Relaxation rate of a birth–death process with stimulated and spontaneous emission

A count n = 0, 1, 2, … rises by one at rate b(n) = 0.1n(n − 1) + 6(n + 1) (pairwise autocatalysis + stimulated and spontaneous emission) and falls by one at rate d(n) = n(n + 1) + 3n²/(n² + 1) (recombination with an excess partner + sigmoidal predation). Bound the generator's gap Δ, with no cut-off on n.

Bounds are rounded outwards (lower ones down, upper ones up), and the constant B in Hardy's inequality is rounded up. Percentages come from the printed bounds.

For any observable f, the differences f(n+1) − f(n) decay under a tridiagonal matrix whose row n is −d(n), a(n) = b(n) + d(n+1), −b(n+1). Constants drop out, so its lowest level is Δ. A positive trial vector with successive ratios v(n) gives Chen's Barta-type bound Δ ≥ inf κ(n), κ = a(n) − d(n)/v(n−1) − b(n+1)v(n).
With v = 1, κ = (9n⁵ − 2n⁴ − 13n³ − 42n² + 8n − 25)/[5(n² + 1)(n² + 2n + 2)], and runs −2.5, −1.3, −0.1, 1.52, 3.26, 5.03, …. Its least value is at n = 0, and gives no bound.

From π(n+1)/π(n) = b(n)/d(n+1), the equilibrium π runs 0.044, 0.076, 0.11, 0.13, 0.14, 0.14, 0.12, 0.089, 0.062, 0.040, 0.024, 0.013, 0.0068, 0.0034, …, with median 4. Hardy's inequality gives Δ ≥ 1/(4B), where B is the largest product of a tail's probability and the resistance Σ1/(πb) between it and the median. From the unrounded π, the largest on each side are 0.0442 × 5.68 for n ≤ 0 and 0.356 × 0.413 for n ≥ 6. So Δ ≥ 1/(4 × 0.252) ≥ 0.992.

To force κ ≥ x, take p(n) = b(n+1)v(n) from the pivots p(n) = a(n) − x − b(n)d(n)/p(n−1). Long values of b, d and a are shown to five digits, but used unrounded:
n | b | d | a | p at x = 3.13, rounded down | at 3.14, up
0 | 6 | 0 | 9.5 | 6.37 | 6.36
1 | 12 | 3.5 | 20.4 | 10.67 | 10.66
2 | 18.2 | 8.4 | 32.9 | 15.44 | 15.42
3 | 24.6 | 14.7 | 4031/85 | 20.87 | 20.84
4 | 31.2 | 388/17 | 8331/130 | 26.83 | 26.78
5 | 38 | 855/26 | 3068/37 | 33.21 | 33.12
6 | 45 | 1662/37 | 103.94 | 39.94 | 39.77
7 | 52.2 | 58.94 | 1653/13 | 46.99 | 46.66
8 | 59.6 | 4872/65 | 152.56 | 54.36 | 53.69
9 | 67.2 | 7623/82 | 180.17 | 62.11 | 60.68
10 | 75 | 112.97 | 209.98 | 70.42 | 67.21
11 | 83 | 134.98 | 241.98 | 79.76 | 72.16
12 | 91.2 | 158.98 | 276.18 | 91.27 | 72.12
13 | 99.6 | 184.98 | 312.58 | 107.5 | 53.98
14 | 108.2 | 212.98 | 351.19 | 133.6 | −78.86
15 | 117 | 242.99 | 391.99 | – | –
As p(14) ≥ b(15), continue with v = 1. Then κ(15 + j) − 3.13 ≥ (180j⁵ + 13147j⁴ + 382934j³ + 5556801j² + 40145114j + 115418234)/[100(j² + 32j + 257)(j² + 30j + 226)] ≥ 0, so Δ ≥ 3.13. The pivot −78.86 shows that a finite block has a level at or below 3.14, so Δ ≤ 3.14.

The same two tests, with x optimized:
pivots kept | tail v | Δ ≥ | Δ ≤ | width over the best upper bound | seconds
3 | 1 | none | 5.18 | – | 0.2
6 | 1 | 2.04 | 3.71 | 53% | 0.2
9 | 1 | 3.01 | 3.27 | 8.3% | 0.2
11 | 1 | 3.111 | 3.176 | 2.1% | 0.2
14 | 1 | 3.1329 | 3.1391 | 0.20% | 0.2
17 | 1 | 3.13437 | 3.13477 | 0.013% | 0.2
20 | 1 | 3.13444 | 3.13447 | <0.001% | 0.2

So 3.13444 ≤ Δ ≤ 3.13447, a width of under 0.001% of the upper bound. Hardy reaches 32% of that bound. The test function n has ⟨b⟩/Var n ≈ 36.5/7.40, about 1.57 times that bound (uncertified).